The zero-point energy of springs on an infinite decorated chain of three sites per cell

Each site has a position x and a momentum p = −i∂/∂x. H is the sum of h over all shifts of the site numbers by multiples of 3. Enclose the ground-state energy per cell, e₀, for
  (a) 2h = p₁² + p₂² + p₃² + 3x₁² + 3x₂² + 3x₃² + (x₁ − x₂)² + (x₂ − x₃)² + (x₂ − x₄)² + (x₂ − x₆)² + (x₃ − x₆)²
  (b) 2h = p₁² + p₂² + p₃² + x₁² + 4x₂² + x₃² + 3(x₁ − x₂)² + (x₂ − x₃)² + (x₂ − x₄)² + 4(x₂ − x₆)² + 4(x₃ − x₆)²
  (c) 2h = p₁² + p₂² + p₃² + x₁² + 4x₂² + 4x₃² + 3(x₁ − x₂)² + (x₂ − x₃)² + 3(x₂ − x₄)² + (x₂ − x₆)² + 2(x₃ − x₆)²

Bounds are rounded outwards (lower ones down, upper ones up), and the rounded matrix W has its diagonal lowered where the proof needs it. Percentages come from the rounded numbers as printed.

(a) The potential is xᵀKx/2, with K = {K₁₁ = 5, K₁₂ = −1, K₂₂ = 7, K₂₃ = −1, K₂₄ = −1, K₂₆ = −1, K₃₃ = 7, K₃₆ = −1}, symmetric and periodic, with traces taken per cell. Dropping the springs gives e₀ ≥ 3√3/2 ≥ 2.5980, and a product of Gaussians gives e₀ ≤ ½Σ√Kᵢᵢ = √5/2 + √7 ≤ 3.7638. The exact answer is ½ tr √K, so let W be a rounded, symmetric √K. With A = ∇ + Wx and R = K − W², 2H = A†·A + ΣWᵢᵢ + xᵀRx. If R is diagonally dominant then R ⪰ 0, and ½ tr W is a lower bound. The energy of the state exp(−xᵀWx/2) exceeds that by ¼ tr(RW⁻¹), which is at most (tr R)/(4w) if W ⪰ w > 0.

Take W = {W₁₁ = 2.1, W₁₂ = −0.2, W₂₂ = 2.5, W₂₃ = −0.2, W₂₄ = −0.2, W₂₆ = −0.2, W₃₃ = 2.5, W₃₆ = −0.2}.
Then R = {R₁₁ = 0.51, R₁₂ = −0.08, R₁₃ = −0.08, R₁₄ = −0.04, R₁₆ = −0.04, R₂₂ = 0.59, R₂₃ = −0.04, R₂₄ = −0.08, R₂₅ = −0.08, R₂₆ = −0.04, R₂₉ = −0.04, R₃₃ = 0.59, R₃₄ = −0.04, R₃₅ = −0.04, R₃₆ = −0.04, R₃₉ = −0.04}, whose diagonal dominates by 0.11, 0.11, 0.11. So e₀ ≥ 3.55. Gershgorin's discs give w = 1.7, and e₀ ≤ 3.55 + 1.69/(4·1.7) = 2583/680 ≤ 3.7986, which does not improve on the earlier upper bound.

Hence 3.55 ≤ e₀ ≤ 3.7638, a gap of 18% of the upper bound on what the springs add (3.7638 − 2.598 = 1.1658). Numerically (uncertified) e₀ ≈ 3.7223, so the lower bound has 81% of the slack.

(b) Now K = {K₁₁ = 5, K₁₂ = −3, K₂₂ = 13, K₂₃ = −1, K₂₄ = −1, K₂₆ = −4, K₃₃ = 14, K₃₆ = −4}. Without springs, e₀ ≥ 2, and a product of Gaussians gives e₀ ≤ ½Σ√Kᵢᵢ = √5/2 + √13/2 + √14/2 ≤ 4.7917.

Keeping only the diagonal and the bonds, take W = {W₁₁ = 1.8, W₁₂ = −0.5, W₂₂ = 3.2, W₂₃ = −0.2, W₂₄ = −0.2, W₂₆ = −0.6, W₃₃ = 3.1, W₃₆ = −0.6}.
Then R = {R₁₁ = 1.47, R₁₂ = −0.5, R₁₃ = −0.22, R₁₄ = −0.1, R₁₆ = −0.3, R₂₂ = 2.07, R₂₃ = −0.1, R₂₅ = −0.22, R₂₆ = −0.34, R₂₉ = −0.36, R₃₃ = 3.27, R₃₄ = −0.04, R₃₅ = −0.12, R₃₆ = −0.4, R₃₉ = −0.36}, whose diagonal dominates by 0.21, 0.21, 0.27. So e₀ ≥ 4.05. Gershgorin's discs give w = 1.1, and e₀ ≤ 4.05 + 6.81/(4·1.1) = 2463/440 ≤ 5.5978, which does not improve on the earlier upper bound.

Keeping only the entries with |i − j| ≤ 6, take W = {W₁₁ = 1.95, W₁₂ = −0.55, W₁₃ = −0.05, W₁₄ = −0.05, W₁₆ = −0.05, W₂₂ = 3.25, W₂₃ = −0.2, W₂₄ = −0.2, W₂₅ = −0.05, W₂₆ = −0.6, W₃₃ = 3.35, W₃₆ = −0.6, W₃₉ = −0.05}.
Then R = {R₁₁ = 0.845, R₁₂ = −0.2, R₁₃ = 0.0025, R₁₄ = 0.0825, R₁₅ = −0.065, R₁₆ = −0.0975, R₁₇ = −0.0025, R₁₉ = −0.035, R₁,₁₂ = −0.0025, R₂₂ = 1.69, R₂₃ = −0.0975, R₂₄ = −0.045, R₂₅ = 0.095, R₂₆ = −0.2075, R₂₇ = −0.02, R₂₈ = −0.0025, R₂₉ = −0.41, R₂,₁₂ = −0.03, R₃₃ = 1.6475, R₃₄ = −0.075, R₃₅ = −0.16, R₃₆ = −0.1625, R₃₇ = −0.0025, R₃₈ = −0.01, R₃₉ = −0.025, R₃,₁₂ = −0.06, R₃,₁₅ = −0.0025}, whose diagonal dominates by 0.13, 0.25, 0.0175. So e₀ ≥ 4.275. Gershgorin's discs give w = 1, and e₀ ≤ 4.275 + 4.1825/(4·1) = 8513/1600 ≤ 5.3207, which does not improve on the earlier upper bound.

Hence 4.275 ≤ e₀ ≤ 4.7917, a gap of 19% of the upper bound on what the springs add (4.7917 − 2 = 2.7917). Numerically e₀ ≈ 4.6269, so the lower bound has 68% of the slack.

(c) Now K = {K₁₁ = 7, K₁₂ = −3, K₂₂ = 12, K₂₃ = −1, K₂₄ = −3, K₂₆ = −1, K₃₃ = 10, K₃₆ = −2}. Without springs, e₀ ≥ 5/2 = 2.5, and a product of Gaussians gives e₀ ≤ ½Σ√Kᵢᵢ = √3 + √7/2 + √10/2 ≤ 4.6361.

Keeping only the diagonal and the bonds, take W = {W₁₁ = 2.2, W₁₂ = −0.5, W₂₂ = 3.1, W₂₃ = −0.2, W₂₄ = −0.5, W₂₆ = −0.2, W₃₃ = 2.8, W₃₆ = −0.3}.
Then R = {R₁₁ = 1.66, R₁₂ = −0.35, R₁₃ = −0.2, R₁₄ = −0.25, R₁₆ = −0.1, R₂₂ = 1.81, R₂₃ = 0.12, R₂₄ = −0.35, R₂₅ = −0.29, R₂₆ = 0.12, R₂₉ = −0.06, R₃₃ = 1.9, R₃₄ = −0.1, R₃₅ = −0.06, R₃₆ = −0.36, R₃₉ = −0.09}, whose diagonal dominates by 0.06, 0.17, 0.24. So e₀ ≥ 4.05. Gershgorin's discs give w = 1.2, and e₀ ≤ 4.05 + 5.37/(4·1.2) = 827/160 ≤ 5.1688, which does not improve on the earlier upper bound.

Keeping only the entries with |i − j| ≤ 6, take W = {W₁₁ = 2.44, W₁₂ = −0.52, W₁₃ = −0.04, W₁₄ = −0.06, W₁₅ = −0.02, W₁₆ = −0.02, W₂₂ = 3.24, W₂₃ = −0.16, W₂₄ = −0.52, W₂₅ = −0.04, W₂₆ = −0.16, W₂₇ = −0.02, W₃₃ = 3, W₃₄ = −0.02, W₃₅ = −0.02, W₃₆ = −0.32, W₃₉ = −0.02}.
Then R = {R₁₁ = 0.4952, R₁₂ = −0.1104, R₁₃ = 0.0356, R₁₅ = 0.0576, R₁₆ = 0.0068, R₁₇ = −0.0248, R₁₈ = −0.0024, R₁₉ = −0.0116, R₁,₁₀ = −0.0004, R₁,₁₂ = −0.0004, R₂₂ = 0.906, R₂₃ = −0.098, R₂₄ = −0.11, R₂₅ = −0.0608, R₂₆ = −0.0912, R₂₇ = 0.0584, R₂₈ = −0.0256, R₂₉ = −0.072, R₂,₁₀ = −0.002, R₂,₁₁ = −0.0004, R₂,₁₂ = −0.0036, R₃₃ = 0.7404, R₃₄ = −0.0036, R₃₅ = 0.0528, R₃₆ = −0.1232, R₃₇ = −0.022, R₃₈ = −0.0108, R₃₉ = 0.014, R₃,₁₀ = −0.0008, R₃,₁₁ = −0.0004, R₃,₁₂ = −0.0128, R₃,₁₅ = −0.0004}, whose diagonal dominates by 0.0232, 0.0628, 0.03. So e₀ ≥ 4.34. Gershgorin's discs give w = 1.16, and e₀ ≤ 4.34 + 2.1416/(4·1.16) ≤ 4.8016, which does not improve on the earlier upper bound.

Hence 4.34 ≤ e₀ ≤ 4.6361, a gap of 14% of the upper bound on what the springs add (4.6361 − 2.5 = 2.1361). Numerically e₀ ≈ 4.5181, so the lower bound has 60% of the slack.